The best order of 4 unequal inverse-square repellers in a linear harmonic trap

4 classical particles move on the x axis: 2 of kind A (charge q = 2, trap energy x²), 1 of kind B (charge q = 4, trap energy 2x²) and 1 of kind C (charge q = 9, trap energy 4.5x²). A pair at distance r adds qq′/r². Find the order in the ground state, and enclose its energy E₀.

Bounds, including the cost of other orders, are rounded outwards (lower ones down, upper ones up), and the closest rival's energy down and its slack up. Percentages come from the printed bounds.

Clusters first. Write each trap energy as kx²/2. The k total 17, so Lagrange's identity bounds the trap energy below by Σ_pairs kk′r²/34, and each pair can be minimized alone.
pair | number | energy | best r | minimum
AA | 1 | (2/17)r² + 4/r² | 2.415 | 1.3720
AB | 2 | (4/17)r² + 8/r² | 2.415 | 2.7440
AC | 2 | (9/17)r² + 18/r² | 2.415 | 6.1739
BC | 1 | (18/17)r² + 36/r² | 2.415 | 12.3479
So E₀ ≥ 31.55. The sum of a triple's three such pair energies has the minimum (certified as below) ABA 8.000 (×1), ACA 15.045 (×1), ACB 23.757 (×2). Each pair lies in 2 triples, and dividing the total by 2 gives E₀ ≥ 35.27.

In a fixed order each pair energy is convex in x′ − x, so it lies above its tangent at trial positions, a constant force 2qq′/r³. The particles then decouple. With G the net force on one from the others, minimizing kx²/2 − Gx gives E ≥ E_trial − Σ (kx − G)²/(2k) for that whole order. Take ABCA at −2.82, −1.31, 0.64, 2.59. For each later particle, a row gives the distance, the pair energy and the force on that particle.
A₁ | 1.51, 3.508618, 4.647 | 3.46, 1.503558, 0.869 | 5.41, 0.136668, 0.051
B₂ | 1.95, 9.467456, 9.71 | 3.9, 0.52597, 0.27
C₃ | 1.95, 4.733728, 4.855
particle | G | kx | slack
A₁ | −5.567 | −5.64 | 0.0013
B₂ | −5.333 | −5.24 | 0.0011
C₃ | 5.724 | 5.76 | 7.2×10⁻⁵
A₄ | 5.176 | 5.18 | 4.0×10⁻⁶
The rows' pair energies sum to 5.148844 + 9.993426 + 4.733728, and the trap adds 19.935900. The minimum for ABCA is therefore in [39.8094, 39.8119].

trial for ABCA | lower | upper | gap/E₀
equal spacing 1.8 from −2.9, matched to the equilibrium | 34.8 | 40.6 | 15%
equilibrium rounded to 0.1 | 39.59 | 39.85 | 0.65%
equilibrium rounded to 0.01 | 39.8094 | 39.8119 | 0.0063%
equilibrium rounded to 0.001 | 39.811500 | 39.811517 | 4.3×10⁻⁵%
Measured from the final upper bound, the cluster bounds leave 21% and 11%.

The closest rival, AACB, taken at −2.88, −1.65, 0.06, 2.13, has the unbalanced forces −0.083, 0.103, −0.041, 0.021, so it can't go below its energy less its slack, 40.269 − 0.005 = 40.264. Certifying all 6 orders (up to reflection) at their equilibria, in interval arithmetic, took under 0.01 s.
rank | order | spacings | E, at least
1 | ABCA | 1.50, 1.95, 1.95 | 39.811514
2 | AACB | 1.24, 1.71, 2.07 | 40.268
3 | ACAB | 1.94, 1.64, 1.35 | 41.07
4 | AABC | 1.20, 1.30, 1.90 | 42.98
5 | ABAC | 1.47, 1.26, 1.60 | 43.37
6 | BAAC | 1.29, 1.01, 1.57 | 45.09
The first equilibrium's energy is at most 39.811515. So 39.811514 ≤ E₀ ≤ 39.811515, and the ground state is ABCA. Any inequivalent order costs at least 0.45 more, about 1.1% of E₀.